Building the Kantorovich potential of four electrons on 10 sites of a square lattice

A finite lattice model has four electrons, at most one per site. The sites are A (0,0), B (1,0), C (0,1), D (1,1), E (2,1), F (3,1), G (0,2), H (1,2), J (2,2), K (1,3):

  A B
  C D E F
  G H J
    K

The screened pair energy 200 exp(−r/2)/r is rounded to w = 121, 70, 37, 29, 17, 15, 13 at squared distances r² = 1, 2, 4, 5, 8, 9, 10. The mean occupations are ρ = A 0.15, B 0.4, C 0.35, D 0.7, E 0.2, F 0.7, G 0.2, H 0.2, J 0.65, K 0.45. A plan is a mixture of configurations (lists of occupied sites) with these means, and V is the least mean repulsion of any plan. No quantum state with these occupations has less.

The pair energies are
    B   C   D   E   F   G   H   J   K
A 121 121  70  29  13  37  29  17  13
B      70 121  70  29  29  37  29  15
C         121  37  15 121  70  29  29
D             121  37  70 121  70  37
E                 121  29  70 121  29
F                      13  29  70  17
G                         121  37  70
H                             121 121
J                                  70

Given any potential u on the sites, call a configuration's repulsion minus its sum of u its net energy. If c is the lowest of the 210 net energies, averaging gives V ≥ c + Σ u_i ρ_i. Start from the Hartree potential Σ_{j≠i} w_ij ρ_j, rounded: u = A 185, B 200, C 219, D 252, E 326, F 130, G 203, H 320, J 210, K 145. The lowest is AEGH, with c = 315 − 185 − 326 − 203 − 320 = −719, so V ≥ −719 + 823.35 = 104.35.

If every lowest configuration has at most k electrons in a set S, but ρ(S) > k, raising u on S by δ gains δ(ρ(S) − k), until a fuller configuration ties. Each step scans many sets for an S with a large gain. It lists the configurations that are lowest, then one that ties with them soonest and its present net energy.
1. S = CDFGJK has ρ = 3.05 but gets 1 from AEGH. AEGJ has 2 there, at 270 − 185 − 326 − 203 − 210 = −654, so δ = 65. Now u = (185, 200, 284, 317, 326, 195, 268, 320, 275, 210), c = −784, V ≥ 237.6.
2. S = ABDFHJK has ρ = 3.25 but gets 2 from AEGH, AEGJ, CEHK. DFGJ has 3 there, at 297 − 317 − 195 − 268 − 275 = −758, so δ = 26. Now u = (211, 226, 284, 343, 326, 221, 268, 346, 301, 236), c = −836, V ≥ 270.1.
3. S = BDEFHJK has ρ = 3.3 but gets at most 3 from AEGH, AEGJ, CEHK, DFGJ. DFJK has 4 there, at 301 − 343 − 221 − 301 − 236 = −800, so δ = 36. Now u = (211, 262, 284, 379, 362, 257, 268, 382, 337, 272), c = −944, V ≥ 280.9.
4. S = ABCDJ has ρ = 2.25 but gets at most 2 from CEHK, DFGJ, DFJK. ADJK has 3 there, at 277 − 211 − 379 − 337 − 272 = −922, so δ = 22. Now u = (233, 284, 306, 401, 362, 257, 268, 382, 359, 272), c = −988, V ≥ 286.4.
5. S = ABEF has ρ = 1.45 but gets 1 from ADJK, DFGJ, DFJK. BCEH has 2 there, at 354 − 284 − 306 − 362 − 382 = −980, so δ = 8. Now u = (241, 292, 306, 401, 370, 265, 268, 382, 359, 272), c = −996, V ≥ 290.
6. S = BD has ρ = 1.1 but gets 1 from ADJK, BCEH, DFGJ, DFJK. BDJK has 2 there, at 342 − 292 − 401 − 359 − 272 = −982, so δ = 14. Now u = (241, 306, 306, 415, 370, 265, 268, 382, 359, 272), c = −1010, V ≥ 291.4.
7. S = ABCDEFJ has ρ = 3.15 but gets 3 from ADJK, BCEH, BDJK, DFGJ, DFJK. ADFJ has 4 there, at 277 − 241 − 415 − 265 − 359 = −1003, so δ = 7. Now u = (248, 313, 313, 422, 377, 272, 268, 382, 366, 272), c = −1031, V ≥ 292.45.
8. S = ABCDEFGK has ρ = 3.15 but gets 3 from ADFJ, ADJK, BCEH, BDJK, CDFJ, DFGJ, DFJK. ADFK has 4 there, at 187 − 248 − 422 − 272 − 272 = −1027, so δ = 4. Now u = (252, 317, 317, 426, 381, 276, 272, 382, 366, 276), c = −1043, V ≥ 293.05.
9. S = ABCEFGJK has ρ = 3.1 but gets 3 from ADFJ, ADFK, ADJK, BCEH, BDJK, CDFJ, DFGJ, DFJK. BCEK has 4 there, at 250 − 317 − 317 − 381 − 276 = −1041, so δ = 2. Now u = (254, 319, 319, 426, 383, 278, 274, 382, 368, 278), c = −1049, V ≥ 293.25.
10. S = BF has ρ = 1.1 but gets at most 1 from ADFJ, ADFK, ADJK, BCEH, BCEK, BDJK, CDFJ, DFGJ, DFJK. BCFH has 2 there, at 250 − 319 − 319 − 278 − 382 = −1048, so δ = 1. Now u = (254, 320, 319, 426, 383, 279, 274, 382, 368, 278), c = −1050, V ≥ 293.35.

The lowest configurations can now be mixed into ρ, and such a plan attains the bound:
probability | configuration | repulsion | sum of u
0.2 | DFGJ | 37 + 70 + 70 + 13 + 70 + 37 = 297 | 1347
0.2 | DFJK | 37 + 70 + 37 + 70 + 17 + 70 = 301 | 1351
0.1 | ADFJ | 70 + 13 + 17 + 37 + 70 + 70 = 277 | 1327
0.1 | BCEH | 70 + 70 + 37 + 37 + 70 + 70 = 354 | 1404
0.1 | BCEK | 70 + 70 + 15 + 37 + 29 + 29 = 250 | 1300
0.1 | BCFH | 70 + 29 + 37 + 15 + 70 + 29 = 250 | 1300
0.1 | BDJK | 121 + 29 + 15 + 70 + 37 + 70 = 342 | 1392
0.05 | ADFK | 70 + 13 + 13 + 37 + 37 + 17 = 187 | 1237
0.05 | CDFJ | 121 + 15 + 29 + 37 + 70 + 70 = 342 | 1392
Hence V = 0.2·297 + 0.2·301 + 0.1·277 + 0.1·354 + 0.1·250 + 0.1·250 + 0.1·342 + 0.05·187 + 0.05·342 = 293.35, which is 118.41 below the mean field, Σ_{i<j} w_ij ρ_i ρ_j ≈ 411.76. Relative to that 118.41, the gap was 160% initially, 20% after step 2, 2.8% after step 5, 0.25% after step 8 and 0.084% after step 9.

Since c doesn't depend on ρ, the same u is a tangent bound for every other density:
charge moved | tangent bound | exact | an optimal plan
0.05 from E to K | 293.35 − 0.05·105 = 288.1 | 288.15 | 0.2 DFGJ + 0.2 DFJK + 0.15 BCFH + 0.1 BCEK + 0.1 BDJK + 0.05 ADFJ + 0.05 ADFK + 0.05 ADJK + 0.05 BCEH + 0.05 CDFJ
0.15 from H to K | 293.35 − 0.15·104 = 277.75 | 278.05 | 0.2 BCEK + 0.2 DFGJ + 0.2 DFJK + 0.1 ADFK + 0.1 BDJK + 0.05 ADFJ + 0.05 BCFH + 0.05 BCFJ + 0.05 CDFJ
0.3 from J to G | 293.35 − 0.3·94 = 265.15 | 272.7 | 0.25 DFGJ + 0.15 ADFK + 0.15 DFGK + 0.1 BCEH + 0.1 BCEK + 0.1 BCFH + 0.1 BDGJ + 0.05 CDFK
0.6 from D to G | 293.35 − 0.6·152 = 202.15 | 250.55 | 0.3 BFGJ + 0.15 AEGK + 0.15 CFGJ + 0.1 BGJK + 0.1 CFHJ + 0.1 DFGK + 0.05 CEHK + 0.05 CFHK